Stretching zero-point energy of nitrosoethylene

Consider the 6 bonds of nitrosoethylene (SMILES C=CN=O), with the dihedral O–N–C–C near 180°, leaving out all other motion: 1 is N–O (1.212 Å, a = 2.4 Å⁻¹); 2 is C–N (1.427 Å, a = 2.34 Å⁻¹); 3 is C–C (1.340 Å, a = 1.84 Å⁻¹); 4 is C–H (1.098 Å, a = 1.92 Å⁻¹); 5 is C–H (1.092 Å, a = 1.9 Å⁻¹); 6 is C–H (1.094 Å, a = 1.9 Å⁻¹). With Δrᵢ a bond's extension and aᵢ its Morse parameter, let xᵢ = aᵢΔrᵢ ∈ ℝ, pᵢ = −i∂/∂xᵢ and yᵢ = 1 − exp(−xᵢ). Wilson's kinetic matrix and B3LYP/def2-SVP force constants, rounded and without couplings under 0.4%, give symmetric matrices g and f. In cm⁻¹, H = p·gp + y·fy, with

p·gp = 13p₁² + 14.3p₂² + 9.51p₃² + 66.8p₄² + 65.5(p₅² + p₆²) − 5.5p₁p₂ − 5.6p₂p₃ − 5.7p₂p₄ − 5.8p₃p₄ − 5.2p₃p₅ − 4.8p₃p₆ − 4.9p₅p₆,
y·fy = 55000y₁² + 20600y₂² + 71800y₃² + 37200y₄² + 39700y₅² + 39300y₆² + 14000y₁y₂ − 2800y₁y₃ + 480y₁y₄ + 7100y₂y₃ + 920y₂y₄ − 470y₂y₆ + 830y₃y₆.

Bound its lowest eigenvalue E. All claims are about this model, not about experiment.

Bounds, including any figure marked "at least", are rounded outwards (lower ones down, upper ones up); within lower bounds, ε and d·η/2 are rounded up, and the bonds' energies down. The percentages below come from the printed numbers.

Uncoupled, each bond would be a Morse oscillator with energy √(gᵢᵢfᵢᵢ) − gᵢᵢ/4, in all 842.327 + 539.177 + 823.951 + 1559.676 + 1596.185 + 1588.041 = 6949.357. Since |2gᵢⱼpᵢpⱼ| ≤ ε(gᵢᵢpᵢ² + gⱼⱼpⱼ²) for ε = |gᵢⱼ|/√(gᵢᵢgⱼⱼ), and likewise for f, paying for the cross terms leaves the shares (0.798, 0.464, 0.441, 0.791, 0.857, 0.865) of the gᵢᵢ and (0.763, 0.673, 0.876, 0.977, 1, 0.983) of the fᵢᵢ. So E ≥ 657.21 + 301.63 + 512.55 + 1372.57 + 1478.78 + 1465.29 = 5788.03, and with one quantum in bond 2 the next level is at least 6381.36.

Completing a square with any vector field F(x) gives p·gp ≥ div F − F·g⁻¹F. Take F = N(y − η) for a matrix N with diagonal d, so that div F = Σdᵢ(1 − yᵢ), and put η = f⁻¹d/2. What remains is a quadratic form, and

E ≥ tr N − d·η/2 whenever f − Nᵀg⁻¹N ⪰ 0.

For N = diag(798.4, 421.6, 552.7, 1443.8, 1506, 1504.6) that matrix has the pivots 3710, 6060, 32200, 3090, 3080, 0.383, and E ≥ 6227.1 − 47.64. The choice N = √(gf) makes the matrix vanish. Its trace is half the sum of the harmonic frequencies 1011.3, 1590.6, 1687.2, 3153.6, 3173.1, 3277.5, which before their rounding is at least 6946.67. It has d = (834.49, 511.62, 812.00, 1574.29, 1611.20, 1603.06) and η = (0.00647, 0.00908, 0.00521, 0.0210, 0.0203, 0.0204), whose unrounded values give d·η/2 ≤ 56.37.

From above, take the product of exp(−bᵢ(1 − mᵢ)xᵢ + bᵢyᵢ), with b = (65.04, 37.95, 86.89, 23.6, 24.62, 24.49) and means ⟨y⟩ = m = (0.00648, 0.00983, 0.00528, 0.021, 0.0203, 0.0204). Its energy is 3446.99 (kinetic) + 3447.28 (variances) + 56.84 (m·fm). Ritz's method multiplies it by polynomials in y. Each distance below is to the best opposite bound, 6890.30 or 6890.56, relative to the anharmonic correction 56.37.

method | bound | distance | time
N diagonal | ≥ 6179.46 | 1260% | 30 ms
N on bonds that meet (20 entries) | ≥ 6852.5 | 68% | 30 ms
N full (36 entries) | ≥ 6890.30 | 0.46% | 20 ms
degree 0 (1 function) | ≤ 6951.1 | 108% | 40 ms
degree 2 (28 functions) | ≤ 6893.3 | 5.3% | 40 ms
degree 4 (210 functions) | ≤ 6890.69 | 0.69% | 60 ms
degree 6 (924 functions) | ≤ 6890.57 | 0.48% | 90 ms
degree 8 (3003 functions) | ≤ 6890.56 | 0.46% | 200 ms

Temple's inequality cannot start, since 6381.36 is 509 below the trial energy. So 6890.30 ≤ E ≤ 6890.56 for nitrosoethylene, and the uncoupled value is too high by at least 58.

Forcing some entries of N to zero, and maximizing its trace again, shows what the 5 kinds of pair with the largest |NᵢⱼNⱼᵢ| are worth; the loss is the fall in the lower bound. Couplings are relative to the geometric mean of the diagonal, and the correlation of the y's is the Ritz state's.

pairs | bonds | in g | in f | correlation | loss
(3,4) | C–C, C–H | −0.115 | 0 | −0.055 | 130
(3,5) | C–C, C–H | −0.104 | 0 | −0.050 | 110
(3,6) | C–C, C–H | −0.096 | 0.008 | −0.051 | 89
(2,3) | C–N, C–C | −0.240 | 0.092 | −0.171 | 92
(5,6) | C–H, C–H | −0.037 | 0 | −0.019 | 60

For other masses, recalculate the full N, and the Ritz value at degree 8 with b and m adapted to the new g. A deuteron on bond 4 makes g₄₄ = 35.99 and 6473.90 ≤ E ≤ 6474.17. A deuteron on bond 5 makes g₅₅ = 35.33 and 6467.08 ≤ E ≤ 6467.35. A deuteron on bond 6 makes g₆₆ = 35.33 and 6469.48 ≤ E ≤ 6469.74. In this model deuterium therefore prefers bond 5 (C–H), by at least 2.1 cm⁻¹.

Gaps and ratios use the printed bounds unless stated. Intermediate decimals and uncertified values are each rounded from full precision. The final lower bound is that of the full N, kept to eight decimals.